LiH₃⁵⁺ as a chain of two pairs: a lower bound from the local energy, built term by term

An electron moves around these fixed nuclei, with positions (x, y, z) in bohr:
  1: charge 3 at (0, 0, −0.14)
  2: charge 1 at (0, 0, 0.46)
  3: charge 1 at (0, 0, 1.36)
  4: charge 1 at (0, 0, 1.96)
E is the ground-state energy. In atomic units, without the constant repulsion between the nuclei, H = −∇²/2 + V, where V is the sum over the nuclei of −(charge)/(distance from the nucleus). Write Δ for ∇².
A variational calculation with many Gaussians gives E ≈ −7.360 (computed). The task is to prove a lower bound without a basis set.

Terms that are alike share a coefficient, and are written as sums:
  Σ is over all the nuclei
  Σ_A is over nucleus 1
  Σ_B is over nucleus 2
  Σ_C is over nucleus 3
  Σ_D is over nucleus 4
  Σ_K is over the pair (1, 2), 0.60 apart
  Σ_L is over the pair (3, 4), 0.60 apart
  Σ_M is over the pair (2, 3), 0.90 apart
Inside a sum, a is the electron's distance from the first nucleus and b from the second. So |∇a| = 1 and Δa = 2/a, and c = ∇a·∇b is the cosine of the angle between the directions to the two nuclei. Also r² = x² + y² + z².

The local energy of φ = exp(−S) is
  W = Hφ/φ = V + ΔS/2 − |∇S|²/2.
For any state ψ, integration by parts gives ⟨ψ|H − W|ψ⟩ = ∫|∇ψ − ψ∇φ/φ|²/2 ≥ 0, so E ≥ inf W (Barta's inequality). Here S must be finite inside the region. It may have cusps, but no kink across a surface, which would add a delta function to W. W is concave in the coefficients of S, so optimizing them is a convex problem with one constraint for each configuration, and only a few constraints are active. Adding a multiple of f to S changes W at the rate Δf/2 − ∇S·∇f. It can raise the best bound by at most its coefficient times the sum of these rates, weighted by the active constraints' Lagrange multipliers. Limits are for ε → 0⁺. Where W diverges, the constraint is that its leading coefficient is not negative, and the rates are those of that coefficient. The rates use the printed coefficients. Multipliers and optimized values are only computed. The multipliers add up to 1, apart from those where W diverges, and negligible ones are left out. “Proved” means that W ≥ the bound was verified for all configurations by interval arithmetic on boxes, with 1/r as a coordinate far away, and with each pole bounded through its coefficient. Proved bounds are rounded down, and the gaps and their percentages come from the bounds and E as printed.

Start with S = α Σ_A(a) + β Σ_B(a) + γ Σ_C(a) + δ Σ_D(a), a product of orbitals on all the nuclei. W's poles at the nuclei must not be negative, so α ≥ 3, β ≥ 1, γ ≥ 1 and δ ≥ 1. But far away all the ∇a are parallel, so |∇S|² tends to at least 36, and the best bound is only −18. S needs each cusp only near its own nucleus.

Each new term comes from a scan of simple ones, with additive constants sized from the variational calculation. Every candidate in turn is added, with all the coefficients roughly optimized, and one is picked by how close its bound comes to the computed E, with a penalty for a long formula. The other candidates shown are sampled afterwards, favouring those that gain, but leaving out any that beat it or nearly tie. Pairs of the candidates shown are tried too, though some may be skipped. A pair is kept only if it looks clearly better than those tried that include the term picked and have no tiny coefficient. The search also tries dropping a term that it added earlier, or changing any additive constant in it. These tries are reported only when they are adopted.

Round 1. About 360 candidates are tried for a term ηf, including these:
  f = ln(5 Σ_A(exp(−1.5a)) + Σ_B(exp(−1.5a)) + Σ_C(exp(−1.5a)) + Σ_D(exp(−1.5a))).
  f = Σ_L((a − b)²/(a + b)²), Δf = Σ_L(4(a − b)/(a(a + b)²) − 4(a − b)/(b(a + b)²) + 4(1 − c)/(a + b)² − 4(a − b)²/(a(a + b)³) − 4(a − b)²/(b(a + b)³) + 12(1 + c)(a − b)²/(a + b)⁴).
  f = ln(Σ(exp(−2.5a))), for which, with m for the sum, ∇m = Σ((−2.5 exp(−2.5a))∇a), Δm = Σ((6.25 − 5/a) exp(−2.5a)) and Δf = Δm/m − |∇m|²/m².
  f = ln(Σ(exp(−3a))), for which, with m for the sum, ∇m = Σ((−3 exp(−3a))∇a), Δm = Σ((9 − 6/a) exp(−3a)) and Δf = Δm/m − |∇m|²/m².
  f = Σ_C(ln(1 + a)), Δf = Σ_C(2/(a(1 + a)) − 1/(1 + a)²).
  f = Σ_K(ln(a² + b²)), Δf = Σ_K(12/(a² + b²) − 4a²/(a² + b²)² − 4b²/(a² + b²)² − 8abc/(a² + b²)²).
With all the coefficients optimized again:
  f | best η | bound
  ln(5 Σ_A(exp(−1.5a)) + Σ_B(exp(−1.5a)) + Σ_C(exp(−1.5a)) + Σ_D(exp(−1.5a))) | −2.0 | −7.53
  Σ_L((a − b)²/(a + b)²) | −0.35 | −12.84
  ln(Σ(exp(−2.5a))) | −0.58 | −7.68
  ln(Σ(exp(−3a))) | −0.43 | −7.65
  Σ_C(ln(1 + a)) | 13 | −8.17
  Σ_K(ln(a² + b²)) | no gain (meaning under about 1% of what is left to gain)
Keep ln(5 Σ_A(exp(−1.5a)) + Σ_B(exp(−1.5a)) + Σ_C(exp(−1.5a)) + Σ_D(exp(−1.5a))), so that S = α Σ_A(a) + β Σ_B(a) + γ Σ_C(a) + δ Σ_D(a) + η ln(5 Σ_A(exp(−1.5a)) + Σ_B(exp(−1.5a)) + Σ_C(exp(−1.5a)) + Σ_D(exp(−1.5a))).
With η = −2.03, δ = −0.08, γ = 0.04, β = 0.14 and α = 0.3, E ≥ −7.539 is proved, which leaves a gap of 0.18 to the computed E.
At the optimum, the active constraints are:
  (1) (0.41, 0, 0.05), 0.45 from nucleus 1: multiplier 0.79
  (2) (0, 0, −0.28), 0.14 from nucleus 1: multiplier 0.17
  (3) (0, 0, 0.55), 0.090 from nucleus 2: multiplier 0.04

Round 2. About 340 candidates are tried for a term ζf, including these:
  f = ln(Σ_A(exp(−3a)) + Σ_B(exp(−3a)) + 0.03 Σ_C(exp(−3a)) + Σ_D(exp(−3a))).
  f = Σ_K(a/(1 + b)), Δf = Σ_K(2/(a(1 + b)) − 2a/(b(1 + b)²) − 2c/(1 + b)² + 2a/(1 + b)³).
  f = Σ_K(1/(a + b)), Δf = Σ_K(−2/(a(a + b)²) − 2/(b(a + b)²) + 4(1 + c)/(a + b)³).
  f = z/(0.2 + r²), Δf = 8r²z/(0.2 + r²)³ − 10z/(0.2 + r²)².
  f = √(0.5 + r²), Δf = 3/√(0.5 + r²) − r²/((0.5 + r²)√(0.5 + r²)).
One more from the sample is left out, because its weighted sum of rates is unreliable.
With all the coefficients optimized again:
  f | rates at (1), (2), (3) | weighted sum | best ζ | bound
  ln(Σ_A(exp(−3a)) + Σ_B(exp(−3a)) + 0.03 Σ_C(exp(−3a)) + Σ_D(exp(−3a))) | 2.6, −8.6, −21 | −0.25 | −0.18 | −7.523
  Σ_K(a/(1 + b)) | −0.50, 1.9, −6.3 | −0.32 | −0.50 | −7.398
  Σ_K(1/(a + b)) | 3.0, 3.8, −3.4 | 2.9 | 0.028 | −7.468
  z/(0.2 + r²) | −2.0, 19, −4.6 | 1.5 | 0.024 | −7.499
  √(0.5 + r²) | 0.17, 0.61, −0.19 | 0.23 | 0.31 | −7.474
Keep Σ_K(a/(1 + b)), so that S = α Σ_A(a) + β Σ_B(a) + γ Σ_C(a) + δ Σ_D(a) + η ln(5 Σ_A(exp(−1.5a)) + Σ_B(exp(−1.5a)) + Σ_C(exp(−1.5a)) + Σ_D(exp(−1.5a))) + ζ Σ_K(a/(1 + b)).
With ζ = −0.5, η = −1.54, δ = 0.1, γ = −0.05, β = 0.076 and α = 1.253, E ≥ −7.399 is proved, which leaves a gap of 0.039.
At the optimum, the active constraints are:
  (1) (0.253, 0, −0.122), 0.25 from nucleus 1: multiplier 0.66
  (2) (0.27, 0, 0.45), 0.27 from nucleus 2: multiplier 0.18
  (3) (0, 0, 2.97), 1.0 from nucleus 4: multiplier 0.09
  (4) (0.76, 0, 0.17), 0.81 from nucleus 2: multiplier 0.07

Round 3. About 340 candidates are tried for a term κf, including these:
  f = ln(Σ_A(exp(−3a)) + Σ_B(exp(−3a)) + 5 Σ_C(exp(−3a)) + Σ_D(exp(−3a))).
  f = Σ_A(√(0.05 + a²)), Δf = Σ_A(3/√(0.05 + a²) − a²/((0.05 + a²)√(0.05 + a²))).
  f = ln(Σ_A(exp(−3a)) + Σ_B(exp(−3a)) + 10 Σ_C(exp(−3a)) + Σ_D(exp(−3a))).
  f = Σ_K(a/(0.5 + b)), Δf = Σ_K(2/(a(0.5 + b)) − 2a/(b(0.5 + b)²) − 2c/(0.5 + b)² + 2a/(0.5 + b)³).
  f = ln(Σ_A(exp(−6a)) + Σ_B(exp(−6a)) + 0.03 Σ_C(exp(−6a)) + Σ_D(exp(−6a))).
  f = 1/Σ(a), for which, with m for the sum, ∇m = Σ((1)∇a), Δm = Σ(2/a) and Δf = 2|∇m|²/m³ − Δm/m².
With all the coefficients optimized again:
  f | rates at (1), (2), (3), (4) | weighted sum | best κ | bound
  ln(Σ_A(exp(−3a)) + Σ_B(exp(−3a)) + 5 Σ_C(exp(−3a)) + Σ_D(exp(−3a))) | −0.47, −2.4, 8.6, 5.3 | 0.40 | 0.0047 | −7.397
  Σ_A(√(0.05 + a²)) | 1.3, −0.75, −3.3, −1.8 | 0.3 | 0.025 | −7.392
  ln(Σ_A(exp(−3a)) + Σ_B(exp(−3a)) + 10 Σ_C(exp(−3a)) + Σ_D(exp(−3a))) | −0.11, −2.9, 8.7, 4.7 | 0.52 | 0.0028 | −7.397
  Σ_K(a/(0.5 + b)) | 0.663, −2.45, 0.0143, −0.815 | −0.059 | −0.014 | −7.398
  ln(Σ_A(exp(−6a)) + Σ_B(exp(−6a)) + 0.03 Σ_C(exp(−6a)) + Σ_D(exp(−6a))) | −2.8, −8.0, 16, 13 | −0.94 | −0.00099 | −7.397
  1/Σ(a) | 0.082, −0.35, 0.21, 0.25 | 0.028 | 0.063 | −7.397
Keep Σ_A(√(0.05 + a²)), so that S = α Σ_A(a) + β Σ_B(a) + γ Σ_C(a) + δ Σ_D(a) + η ln(5 Σ_A(exp(−1.5a)) + Σ_B(exp(−1.5a)) + Σ_C(exp(−1.5a)) + Σ_D(exp(−1.5a))) + ζ Σ_K(a/(1 + b)) + κ Σ_A(√(0.05 + a²)).
With κ = 0.025, ζ = −0.49, η = −1.566, δ = 0.13, γ = −0.07, β = 0.0653 and α = 1.195, E ≥ −7.394 is proved, which leaves a gap of 0.034.
At the optimum, the active constraints with the largest multipliers are:
  (1) (0.74, 0, 0.07), 0.77 from nucleus 1: multiplier 0.43
  (2) (0.26, 0, 0.42), 0.26 from nucleus 2: multiplier 0.15
  (3) (0, 0, 0.12), 0.26 from nucleus 1: multiplier 0.13
  (4) (0.31, 0, −0.1), 0.31 from nucleus 1: multiplier 0.13

Round 4. About 330 candidates are tried for a term νf, including these:
  f = ln(Σ_A(exp(−2.5a)) + 0.2 Σ_B(exp(−2.5a)) + Σ_C(exp(−2.5a)) + Σ_D(exp(−2.5a))).
  f = Σ_D(ln(0.2 + a²)), Δf = Σ_D(6/(0.2 + a²) − 4a²/(0.2 + a²)²).
  f = 1/Σ(1/(0.2 + a)), for which, with m for the sum, ∇m = Σ((−1/(0.2 + a)²)∇a), Δm = Σ(2/(0.2 + a)³ − 2/(a(0.2 + a)²)) and Δf = 2|∇m|²/m³ − Δm/m².
  f = 1/Σ(1/(1 + a)), for which, with m for the sum, ∇m = Σ((−1/(1 + a)²)∇a), Δm = Σ(2/(1 + a)³ − 2/(a(1 + a)²)) and Δf = 2|∇m|²/m³ − Δm/m².
With all the coefficients optimized again:
  f | best ν | bound
  ln(Σ_A(exp(−2.5a)) + 0.2 Σ_B(exp(−2.5a)) + Σ_C(exp(−2.5a)) + Σ_D(exp(−2.5a))) | 0.14 | −7.384
  Σ_D(ln(0.2 + a²)) | −0.17 | −7.390
  1/Σ(1/(0.2 + a)) | 0.019 | −7.392
  1/Σ(1/(1 + a)) | 0.038 | −7.392
Keep ln(Σ_A(exp(−2.5a)) + 0.2 Σ_B(exp(−2.5a)) + Σ_C(exp(−2.5a)) + Σ_D(exp(−2.5a))), so that S = α Σ_A(a) + β Σ_B(a) + γ Σ_C(a) + δ Σ_D(a) + η ln(5 Σ_A(exp(−1.5a)) + Σ_B(exp(−1.5a)) + Σ_C(exp(−1.5a)) + Σ_D(exp(−1.5a))) + ζ Σ_K(a/(1 + b)) + κ Σ_A(√(0.05 + a²)) + ν ln(Σ_A(exp(−2.5a)) + 0.2 Σ_B(exp(−2.5a)) + Σ_C(exp(−2.5a)) + Σ_D(exp(−2.5a))).
With ν = 0.14, κ = 0.034, ζ = −0.49, η = −1.916, δ = 0.09, γ = −0.023, β = 0.023 and α = 1.0456, E ≥ −7.385 is proved, which leaves a gap of 0.025.
At the optimum, the active constraints are:
  (1) (0.32, 0, −0.22), 0.33 from nucleus 1: multiplier 0.56
  (2) (0.24, 0, 0.5), 0.24 from nucleus 2: multiplier 0.16
  (3) (1.07, 0, 0.37), 1.1 from nucleus 2: multiplier 0.16
  (4) (0, 0, 0.03), 0.17 from nucleus 1: multiplier 0.12
  (5) (ε, 0, −0.14), on nucleus 1: εW → α − 1.35η + 0.625ζ − 2.33ν − 3 (to three digits), multiplier 0.24
  (6) (ε, 0, 1.36), on nucleus 3: εW → γ − 0.684η − 1.97ν − 1 (to three digits), multiplier 0.012

Round 5. About 310 candidates are tried for a term τf, including these:
  f = Σ_D(ln(0.2 + a²)).
  f = Σ_M(ln(0.2 + ab)), Δf = Σ_M(2a/(b(0.2 + ab)) + 2b/(a(0.2 + ab)) + 2c/(0.2 + ab) − a²/(0.2 + ab)² − b²/(0.2 + ab)² − 2abc/(0.2 + ab)²).
  f = Σ_M(a/(1 + b)), Δf = Σ_M(2/(a(1 + b)) − 2a/(b(1 + b)²) − 2c/(1 + b)² + 2a/(1 + b)³).
  f = √(0.5 + r²).
  f = z/(0.5 + r²), Δf = 8r²z/(0.5 + r²)³ − 10z/(0.5 + r²)².
  f = Σ_M(ln(0.5 + ab)), Δf = Σ_M(2a/(b(0.5 + ab)) + 2b/(a(0.5 + ab)) + 2c/(0.5 + ab) − a²/(0.5 + ab)² − b²/(0.5 + ab)² − 2abc/(0.5 + ab)²).
One more from the sample is left out, because its weighted sum of rates is unreliable.
With all the coefficients optimized again:
  f | rates at (1), (2), (3), (4), (5), (6) | weighted sum | best τ | bound
  Σ_D(ln(0.2 + a²)) | −1.2, 2.6, −0.80, 2.6, 0, 0 | −0.072 | −0.14 | −7.3801
  Σ_M(ln(0.2 + ab)) | −2.47, 3.62, −2.96, 8.42, 0, 4.50 | −0.21 | −0.0045 | −7.3834
  Σ_M(a/(1 + b)) | −0.37, 0.93, −0.75, 1.6, 0, −0.90 | 0.0028 | no gain
  √(0.5 + r²) | 0.185, −0.119, −1.95, 2.02, 0, 0 | 0.015 | no gain
  z/(0.5 + r²) | 2.6, −3.0, 0.16, −5.2, 0, 0 | 0.38 | 0.0075 | −7.3816
  Σ_M(ln(0.5 + ab)) | −1.84, 2.74, −2.41, 6.59, 0, 1.80 | −0.17 | −0.015 | −7.3826
Keep Σ_D(ln(0.2 + a²)), so that S = α Σ_A(a) + β Σ_B(a) + γ Σ_C(a) + δ Σ_D(a) + η ln(5 Σ_A(exp(−1.5a)) + Σ_B(exp(−1.5a)) + Σ_C(exp(−1.5a)) + Σ_D(exp(−1.5a))) + ζ Σ_K(a/(1 + b)) + κ Σ_A(√(0.05 + a²)) + ν ln(Σ_A(exp(−2.5a)) + 0.2 Σ_B(exp(−2.5a)) + Σ_C(exp(−2.5a)) + Σ_D(exp(−2.5a))) + τ Σ_D(ln(0.2 + a²)).
With τ = −0.14, ν = 0.11, κ = 0.03, ζ = −0.44, η = −1.934, δ = 0.03, γ = 0.168, β = 0.0137 and α = 0.9206, E ≥ −7.3808 is proved, which leaves a gap of 0.021.

In all, S = 0.9206 Σ_A(a) + 0.0137 Σ_B(a) + 0.168 Σ_C(a) + 0.03 Σ_D(a) − 1.934 ln(5 Σ_A(exp(−1.5a)) + Σ_B(exp(−1.5a)) + Σ_C(exp(−1.5a)) + Σ_D(exp(−1.5a))) − 0.44 Σ_K(a/(1 + b)) + 0.03 Σ_A(√(0.05 + a²)) + 0.11 ln(Σ_A(exp(−2.5a)) + 0.2 Σ_B(exp(−2.5a)) + Σ_C(exp(−2.5a)) + Σ_D(exp(−2.5a))) − 0.14 Σ_D(ln(0.2 + a²))
gives E ≥ −7.3808. The gap is 0.28% of the binding energy, −E.